Weighted clusters for the spin-1/2 Heisenberg model in a field on the triangle-decorated dice lattice, J = (1, 1, 1), h = 2

Spins 1/2 sit on the infinite dice lattice with an extra site joined to both ends of every bond. Its 2D cell has nine sites (A, B1, B2, C1 to C6), and B1(1,0) is B1 shifted by (1,0) cells. Each cell's 18 bonds form three symmetry classes:
class 1, J₁ = 1: A–B1, A–B1(1,0), A–B1(0,1), A–B2, A–B2(−1,0), A–B2(0,−1) (original bonds, making a connected net)
class 2, J₂ = 1: B1–C1, B1–C3(0,−1), B1–C4, B2–C2, B2–C5, B2–C6(0,1) (making three-arm stars)
class 3, J₃ = 1: A–C1(1,0), A–C2, A–C3, A–C4, A–C5(−1,0), A–C6 (making six-arm stars)
H = Σ J Sᵢ·Sⱼ − h Σ Sᶻᵢ counts each bond once, with h = 2 and ħ = 1. Bound the ground-state energy per site, e.

Bounds are rounded outwards (lower ones down, upper ones up), and the levels in the term-by-term sum down. Gaps and percentages come from the printed numbers.

Let c₁, c₂, c₃ be the means of ⟨S·S⟩ over each class and m(A), m(B), m(C) those of ⟨Sᶻ⟩ over each letter's sites. Then e = (2/3)c₁ + (2/3)c₂ + (2/3)c₃ − (2/9)m(A) − (4/9)m(B) − (4/3)m(C). Let each bond take the field (1/6)|J| from an A site, (1/3)|J| from a B site and |J| from a C site. One bond splits by its total Sᶻ, with levels −0.25 ± √(0.5² + (1/12)²), 0, 0.5 in class 1; −0.25 ± √(13/36), −5/12, 11/12 in class 2; −0.25 ± √(0.5² + (5/12)²), −1/3, 5/6 in class 3. Term by term, e ≥ −(2/3) × 0.7569 − (2/3) × 0.851 − (2/3) × 0.9009 > −1.6726.

Any state bounds e from above. These repeat a unit along the given cell vectors, perhaps with commuting or disjoint gates on top, so that interval arithmetic can evaluate them on the infinite lattice.
optimized unit | repeated by | e ≤
nine unentangled spins | (1,0) (0,1) | −0.9444
nine spins with 18 commuting gates exp(−iθSᶻSᶻ), one a bond, in local axes | (1,0) (0,1) | −0.9985
one 16-site and two 1-site clusters | (1,0) (1,−2) | −0.9811
one 16-site and two 1-site clusters joined by three 4-site gates | (1,0) (1,−2) | −0.9942

For Anderson's cluster bound, spread one cell's total couplings, 6 for c₁, 6 for c₂, 6 for c₃, −2 for m(A), −4 for m(B) and −12 for m(C), over the matching terms in a cluster, to make an operator W. Averaged over its symmetry copies, ⟨W⟩ = 9e in the ground state, so e ≥ λ/9 for its lowest eigenvalue λ. The weights can be tuned, and other terms added with weights that cancel over equivalent places, since neither changes that average. These are six of 49 clusters tried with tuned weights, each the best trade-off of bound and simplicity in its size range, except V, picked as a weaker contrast:
I, C1 with its two neighbours and two further sites: C1, A(−1,0), B1, B2(−1,0), B2(−1,−1)
II, C1 with its two neighbours and four further sites: C1, A(−1,0), B1, C5(−2,0), B2(−2,0), B2(−1,0), B2(−1,−1)
III, a triangle with six of its 14 neighbours: A, B1, C4, C6, C5(−1,0), B2(−1,0), B2(0,−1), B1(1,0), B1(0,1)
IV, C1 with its two neighbours and nine further sites: C1, A(−1,0), B1, B2(−2,0), C2(−1,0), C6(−1,0), B2(−1,0), B2(−1,−1), C3(−1,0), C4(−1,0), B1(−1,0), B1(−1,1)
V, a class-1 hexagon with six of its 34 neighbours: A, B1, A(−1,0), B1(−1,1), A(−1,1), B1(0,1), C1, C3, C4, C1(0,1), C3(−1,0), C4(−1,1)
VI, A with its twelve neighbours: A, C2, C3, C4, C6, C1(1,0), C5(−1,0), B1, B2, B1(1,0), B1(0,1), B2(−1,0), B2(0,−1)

The table has certified lower bounds on e, with the number of free weights in brackets. The gap is from a row's best bound to the best trial state's energy, relative to that energy's magnitude, 0.9985.
cluster | sites | bonds by class | equal weights | tuned weights | added pair terms | added three-site terms | gap | seconds
I | 5 | 3+1+1 | −1.2155 | −1.0759 (2) | −1.0759 (4) | −1.0759 (5) | 7.8% | 0.2
II | 7 | 4+2+2 | −1.0798 | −1.0461 (7) | −1.0461 (19) | −1.0461 (43) | 4.8% | 0.6
III | 9 | 5+3+3 | −1.0279 | −1.0279 (7) | −1.0279 (27) | −1.0279 (106) | 2.9% | 1
IV | 12 | 6+5+5 | −1.0108 | −1.0108 (12) | −1.0108 (64) | not run | 1.2% | 1
V | 12 | 6+6+6 | −1.0654 | none free | none free | none free | 6.7% | 0.4
VI | 13 | 6+6+6 | −1.0074 | none free | none free | not run | 0.89% | 0.8
The 9 sites of III beat the 12 of V by 0.0375.

Number the sites of IV from 1 to 12. Equal weights put 1 for c₁ on 2–3, 2–4, 2–7, 2–8, 2–11, 2–12; 1.2 for c₂ on 1–3, 5–7, 6–8, 9–12, 10–11; 1.2 for c₃ on 1–2, 2–5, 2–6, 2–9, 2–10; −2 for m(A) on 2; −2/3 for m(B) on 3, 4, 7, 8, 11, 12; −2.4 for m(C) on 1, 5, 6, 9, 10. For total Sᶻ = 3, 4, 5, 6, W's lowest levels are −8.6483, −8.8684, −9.0968, −4.5000, and no other sector goes below the least of them. Interval Cholesky factorization proves W ≥ −9.0968, so e ≥ −1.0108.

The best lower bound is the table's entry for VI with equal weights, whose certificate isn't printed. So −1.0074 ≤ e ≤ −0.9985, which is 0.0541 to 0.0630 below the unentangled state's −0.9444.
uncertified mean | optimum of cluster VI | best trial state | difference × coefficient in e
c₁ | −0.3040 | −0.2846 | 0.0129
c₂ | 0.2496 | 0.2438 | −0.0039
c₃ | −0.2758 | −0.2919 | −0.0107
m(A) | −0.4015 | −0.4295 | 0.0062
m(B) | 0.4894 | 0.4816 | 0.0035
m(C) | 0.4942 | 0.4936 | 0.0008
The last column adds up to 0.0088, which differs from cluster VI's gap of 0.0089 owing to rounding.

Retuning cluster IV, without added terms, at other values of h gives these bounds, beside some of its uncertified means:
h | e ≥ | m(A) | m(B) | m(C)
0.5 | −0.5676 | 0.21 | −0.24 | 0.29
1 | −0.6597 | 0.22 | −0.32 | 0.37
1.5 | −0.8147 | −0.41 | 0.49 | 0.49
2.5 | −1.2073 | −0.39 | 0.49 | 0.49
3 | −1.4042 | −0.38 | 0.49 | 0.49
4 | −1.7998 | −0.35 | 0.48 | 0.49
Used as a trial state at another h, the original ground state has energy e + (−(1/9)m(A) − (2/9)m(B) − (2/3)m(C))(h − 2), which can't be below that row's bound. Since e ≤ −0.9985, h = 4 gives (1/9)m(A) + (2/9)m(B) + (2/3)m(C) ≤ (−1.7998 + 0.9985)/(−2) ≤ 0.401 and h = 1.5 gives (1/9)m(A) + (2/9)m(B) + (2/3)m(C) ≥ (−0.8147 + 0.9985)/0.5 ≥ 0.367.